Contact forces on a line: energy bounds for AABB and AAABB with masses 2 : 1

Particles on a continuous line, at zero total momentum, have H = Σpᵢ²/2mᵢ − Σgᵢⱼ δ(xᵢ − xⱼ), with ħ = 1, masses m_A = 2 and m_B = 1, and couplings g_AA = 2, g_AB = 3 and g_BB = 3. Like particles are bosons. Bound the bottom E of the spectrum of AABB and AAABB, and test its stability.

Bounds given as decimals are rounded outwards (lower ones down, upper ones up), and decimal values of ε down. Percentages come from the printed numbers.

Pairs. If the kinetic energy is shared out as Σaᵢⱼpᵢⱼ², with pᵢⱼ conjugate to xᵢ − xⱼ, each attractive pair contributes at least −g²/4a. With μ the reduced mass, the naive a = 1/[2μ(N − 1)], for N particles, drops the pairs' overall motion, and Hall and Post's a = (mᵢ + mⱼ)/(2μΣm) does not. Their optimized version also mixes spectators' momenta into each pᵢⱼ (particles are numbered alphabetically). Percentages are gaps to the best upper bound, relative to its size.
For AABB, the attractive pairs AA, AB and BB get a = (1/6, 1/4, 1/3) and E ≥ −6 + 4 × (−9) − 27/4 = −195/4 (79%), or a = (1/3, 3/8, 1/3) and E ≥ −3 + 4 × (−6) − 27/4 = −135/4 (24%). With p₁₂ = (p₁ − p₂)/2, p₁₃ = (p₁ − p₃)/2 + (5/56)p₂ + (3/28)p₄ and p₃₄ = (p₃ − p₄)/2, the shares can be a = (0.2376, 0.3887, 0.4267), rounded down, and E ≥ −32.64 (20%).
For AAABB, the attractive pairs AA, AB and BB get a = (1/8, 3/16, 1/4) and E ≥ 3 × (−8) + 6 × (−12) − 9 = −105 (99%), or a = (1/4, 9/32, 1/4) and E ≥ 3 × (−4) + 6 × (−8) − 9 = −69 (31%). With p₁₂ = (p₁ − p₂)/2, p₁₄ = (p₁ − p₄)/2 + (1/12)(p₂ + p₃) + (7/72)p₅ and p₄₅ = (p₄ − p₅)/2, the shares can be a = (0.19000, 0.30959, 0.33745), rounded down, and E ≥ −66.07 (25%).

Orderings. Cut space into the orderings of the particles, and split each contact's g into shares y and y′ for the two orderings that meet there. In one ordering, give the particles numbers u that step up by y from left to right. Completing the squares |∂ᵢΨ + 2mᵢuᵢΨ|², with Σmu shifted to 0, absorbs those shares and leaves the energy ε = −2[Σmu² − (Σmu)²/Σm], so E ≥ min ε. One choice is y = g/2. Another is Barta's, 2mᵢuᵢ = −∂ᵢ ln ψ for ψ = exp(−Σκᵢⱼ|xᵢ − xⱼ|) with κ = μg, and then ε is ψ's local energy. Mirror images are counted together.
For AABB, κ = 2 (AA), 2 (AB) and 3/2 (BB).
ordering | ε for y = g/2 | 2mu from ψ | its ε
AABB | −293/12 | −6, −2, 5/2, 11/2 | −113/4
ABAB | −33 | −6, −3/2, 2, 11/2 | −105/4
ABBA | −171/4 | −6, −3/2, 3/2, 6 | −81/4
BAAB | −18 | −11/2, −2, 2, 11/2 | −129/4
Halving is limited by ABBA, where u = (0, 3/2, 3, 9/2) and E ≥ −2[207/4 − (27/2)²/6] = −171/4 (57%). Barta's choice is limited by BAAB, and gives E ≥ −129/4 (19%).
For AAABB, κ = 2 (AA), 2 (AB) and 3/2 (BB).
ordering | ε for y = g/2 | 2mu from ψ | its ε
AAABB | −671/16 | −8, −4, 0, 9/2, 15/2 | −233/4
AABAB | −60 | −8, −4, 1/2, 4, 15/2 | −209/4
AABBA | −1191/16 | −8, −4, 1/2, 7/2, 8 | −169/4
ABAAB | −219/4 | −8, −7/2, 0, 4, 15/2 | −217/4
ABABA | −81 | −8, −7/2, 0, 7/2, 8 | −177/4
BAAAB | −33 | −15/2, −4, 0, 4, 15/2 | −257/4
Halving is limited by ABABA, where u = (0, 3/2, 3, 9/2, 6) and E ≥ −2[225/2 − 24²/8] = −81 (53%). Barta's choice is limited by BAAAB, and gives E ≥ −257/4 (22%).

Best shares. Maximizing min ε, with y + y′ ≥ g at each contact, is a convex problem, whose solution is rounded here. The last column compares its multipliers with the orderings' probabilities in the best one-term trial state, each rounded so that they add up to 1. For AABB:
ordering | y | ε | probability
AABB | 1, 1.688, 1.5 | −27.27 | 0.332 / 0.326
ABAB | 0.986, 1.312, 1.981 | −27.28 | 0.330 / 0.334
ABBA | 1.019, 1.5, 1.019 | −27.29 | 0.123 / 0.141
BAAB | 2.014, 1, 2.014 | −27.29 | 0.215 / 0.199
So E ≥ −27.29, and with six decimals in y, E ≥ −27.275 (0.28%, 0.06 s).
For AAABB:
ordering | y | ε | probability
AAABB | 1, 1, 2.025, 1.5 | −53.01 | 0.215 / 0.206
AABAB | 1, 1.33, 0.975, 2.306 | −53.04 | 0.202 / 0.206
AABBA | 1, 1.367, 1.5, 0.694 | −53.02 | 0.150 / 0.172
ABAAB | 0.645, 1.67, 1, 2.333 | −53.00 | 0.213 / 0.206
ABABA | 0.667, 1.633, 1.633, 0.667 | −52.99 | 0.080 / 0.086
BAAAB | 2.355, 1, 1, 2.355 | −53.03 | 0.140 / 0.124
So E ≥ −53.04, and with six decimals in y, E ≥ −53.02 (0.38%, 0.02 s).

Upper bounds. The state exp(−Σ c × gap between neighbours) is continuous if each rate c depends only on the two groups that the gap separates, and an ordering then has weight Π1/c, as does its mirror image.
For AABB, ψ has c = 6 (A|ABB), 11/2 (B|AAB), 8 (AA|BB) and 15/2 (AB|AB), and the weighted mean of its ε gives E ≤ −27.06. Rates (6.3, 5.3, 7.9, 7.7) give −27.161, and a sum of six such terms gives −27.200 (2.1 s).
For AAABB, ψ has c = 8 (A|AABB), 15/2 (B|AAAB), 12 (AA|ABB), 23/2 (AB|AAB) and 12 (BB|AAA), and the weighted mean of its ε gives E ≤ −52.49. Rates (8.5, 7.1, 12, 12, 12) give −52.59, and a sum of six such terms gives −52.82 (2.2 s).

Result. The same method bounds the fragments, whose energies are the break-up thresholds. For AABB, −27.275 ≤ E ≤ −27.200. The thresholds obey E(ABB) ≥ −11.001, E(AAB) ≥ −10.763, E(AB) + E(AB) ≥ −6.000 and E(BB) + E(AA) ≥ −4.250, so AABB is stable by at least 16. For AAABB, −53.02 ≤ E ≤ −52.82. The thresholds obey E(AABB) ≥ −27.28, E(AAAB) ≥ −25.25, E(AAB) + E(AB) ≥ −13.77 and E(ABB) + E(AA) ≥ −13.01, and the rest are no lower than the last, so AAABB is stable by at least 25.